Seven neutrons in the 0i13/2 shell with pairing and a quadrupole force: bounds on the lowest I = 39/2 level

Seven neutrons occupy one j = 13/2 orbit, a finite basis of 14 states, as in the simplest model of ¹⁸⁹Pb on a ¹⁸²Pb core. In MeV,
H = −1.5 n₀ − 0.82 n₂ − 0.44 n₄ + 0.02 n₆ + 0.41 n₈ + 0.48 n₁₀ − 0.05 n₁₂,
where n_J counts the pairs of angular momentum J = 0, 2, …, 12. The pair energies are those of a quadrupole–quadrupole attraction, rounded, with a further 0.5 MeV of attraction for J = 0. Bound E, the lowest of the two levels with total spin I = 39/2.

Bounds are rounded outwards (lower ones down, upper ones up), and the certificate's collected terms down. Gaps and percentages come from the printed numbers.

⟨H⟩ depends only on the mean n_J ≥ 0, so minimizing it under any conditions that every state obeys bounds E from below. There are 7·6/2 = 21 pairs, so E ≥ 21·(−1.5) = −31.5. Written as a sum over pairs, I² fixes X = 6 n₂ + 20 n₄ + 42 n₆ + 72 n₈ + 110 n₁₀ + 156 n₁₂ at I(I + 1) + 7·5·j(j + 1) = 1599/4 + 6825/4 = 2106. These sum rules give −11.93, at n₀ = 15/2 and n₁₂ = 27/2.

The square of the rank-k multipole operator (k = 2, …, 13) can't be negative. Recoupled into pairs, it is G_k = 7 + 2 Σ R_k(J) n_J ≥ 0, with R_k(J) = −14{13/2 13/2 J; 13/2 13/2 k} (a 6j symbol). With v particles unpaired (the seniority), the quasi-spin Casimir gives n₀ = (7 − v)(9 − v)/28. The levels divide into 1 with v = 5 and 1 with v = 7, so n₀ ≤ 2/7.

Of these 13 inequalities the minimum violates seven. Each step imposes the violated one that raises the bound most. Only the closest runners-up are named, and bounds come from the unrounded minima.
1. G₃ = 7 − (48620 n₀ + 31603 n₂ + 2105 n₄ − 19994 n₆ − 16654 n₈ + 10725 n₁₀ + 17303 n₁₂)/24310 is −17.6 there. Imposing G₃ ≥ 0 gives E ≥ −3.90, at n₀ ≈ 2.302, n₆ ≈ 7.113 and n₁₂ ≈ 11.585. In its place, G₅ (which was −19) would give −5.90, G₁₃ (which was −8.0) would give −6.45 and n₀ ≤ 2/7 would give −7.25.
2. G₄ = 7 + (7956 n₀ + 3519 n₂ − 2263 n₄ − 3006 n₆ + 1494 n₈ + 2349 n₁₀ − 3861 n₁₂)/3978 is −5.0 there. Imposing G₄ ≥ 0 gives E ≥ −2.87, at n₀ ≈ 2.58, n₆ ≈ 4.08, n₈ ≈ 3.59 and n₁₂ ≈ 10.75. In its place, n₀ ≤ 2/7 would give −3.46, G₅ (which was −6.7) would give −3.56 and G₇ (which was −4.4) would give −3.65.
3. G₅ = 7 − (184756 n₀ + 39083 n₂ − 81415 n₄ − 2886 n₆ + 64614 n₈ − 60159 n₁₀ + 73931 n₁₂)/92378 is −9.15 there. Imposing G₅ ≥ 0 gives E ≥ −0.92, at n₀ ≈ 1.70, n₄ ≈ 0.403, n₆ ≈ 5.66, n₁₀ ≈ 4.45 and n₁₂ ≈ 8.78. In its place, n₀ ≤ 2/7 would give −1.54.
4. Imposing n₀ ≤ 2/7 gives E ≥ −0.65, at n₀ = 2/7, n₂ ≈ 1.05, n₄ ≈ 3.74, n₈ ≈ 4.32, n₁₀ ≈ 2.09 and n₁₂ ≈ 9.51. In its place, G₇ (which was −4.8) would give −0.91.
5. G₆ = 7 + (41990 n₀ − 969 n₂ − 15865 n₄ + 13521 n₆ − 3489 n₈ − 2425 n₁₀ − 10153 n₁₂)/20995 is −0.861 there. Imposing G₆ ≥ 0 gives E ≥ −0.61, at n₀ = 2/7, n₂ ≈ 1.218, n₄ ≈ 3.224, n₆ ≈ 0.6249, n₈ ≈ 3.889, n₁₀ ≈ 2.312 and n₁₂ ≈ 9.446.
Now all 13 hold. For a certificate, subtract the conditions with rounded multipliers, collect terms, and give all 21 pairs the lowest coefficient:
H ≥ H − 0.466 G₃ − 0.329 G₄ − 0.164 G₅ − 0.507 (2/7 − n₀) − 0.0447 G₆ − 0.00792 (X − 2106)
≥ 9.5087 − 0.4804 n₀ − 0.4814 n₂ − 0.4817 n₄ − 0.4813 n₆ − 0.4810 n₈ − 0.4816 n₁₀ − 0.4817 n₁₂
≥ 9.5087 − 21·0.4817 ≥ −0.61.
Leaving out one group at a time, the linear program falls to −7.25 without the odd-rank G_k, to −3.46 without the even-rank G_k and to −0.91 without seniority.

Trial states in this sector bound E from above. The best I = 39/2 vector in 7 determinants (8 ms), with n_J ≈ 0.29, 0.46, 1.59, 2.72, 3.67, 4.83, 7.45, gives E ≤ 2.00. (The state of seniority 5 does as well, to two decimals.) (A state of greatest G₂ does as well, to two decimals.) The best vector's excess of 2.61 MeV over −0.61 comes from the certificate's terms (multiplier times value in the unrounded state), led by 0.466·3.01 for G₃ (54%), 0.329·2.02 for G₄ (25%), 0.164·2.33 for G₅ (15%) and 0.0447·3.33 for G₆ (6%).

For O of the form a†a†a† (T1) or a†a†a (T2), the three-body terms of O†O + OO† ≥ 0 cancel, which leaves 34 matrix conditions on the n_J, of size ≤ 7. Step 5 violates 17, above all T2 at rank 7/2. That one implies 6 n₀ + 12 n₂ + 29 n₄ + 29 n₆ + 11 n₈ + 119 n₁₀ − 87 n₁₂ ≥ 0, where step 5 has −376, and this cut alone gives 0.01. With all 34, a minimum (uncertified) has n_J ≈ 0.29, 1.04, 1.84, 2.25, 2.97, 4.65, 7.97.
conditions | E ≥ | gap | time
sum rules | −11.93 | 704% | <1 ms
linear program | −0.61 | 132% | 1 ms
+ T1 | −0.14 | 108% | 20 ms
+ T2 | 1.00 | 51% | 40 ms
Gaps to the upper bound are shares of the 1.98 MeV spread of the pair energies. So 1.00 ≤ E ≤ 2.00 MeV, with the lower bound from the T2 row, whose own certificate isn't printed.

Nearby spins have these numbers of levels, two lower bounds and upper bound.
I | levels | linear program | + T1, T2 | E ≤
31/2 | 6 | −1.75 | −0.03 | 0.76
33/2 | 5 | −1.74 | −0.07 | 0.29
35/2 | 4 | −1.21 | 0.46 | 1.47
37/2 | 4 | −0.92 | 0.72 | 0.91
39/2 | 2 | −0.61 | 1.00 | 2.00
41/2 | 2 | −0.28 | 1.30 | 1.62
43/2 | 1 | 0.20 | 1.78 | 2.95
45/2 | 1 | 0.41 | 1.95 | 2.17
A further trial vector, of unrestricted spin, puts the ground state at or below −1.46. Run on all 24 possible spins, listed or not, the linear program leaves I ≤ 33/2 for it, the least bound among the rest being −1.21 at I = 35/2. Adding T1 and T2 leaves I ≤ 17/2, the least bound among the rest being −1.44 at I = 19/2.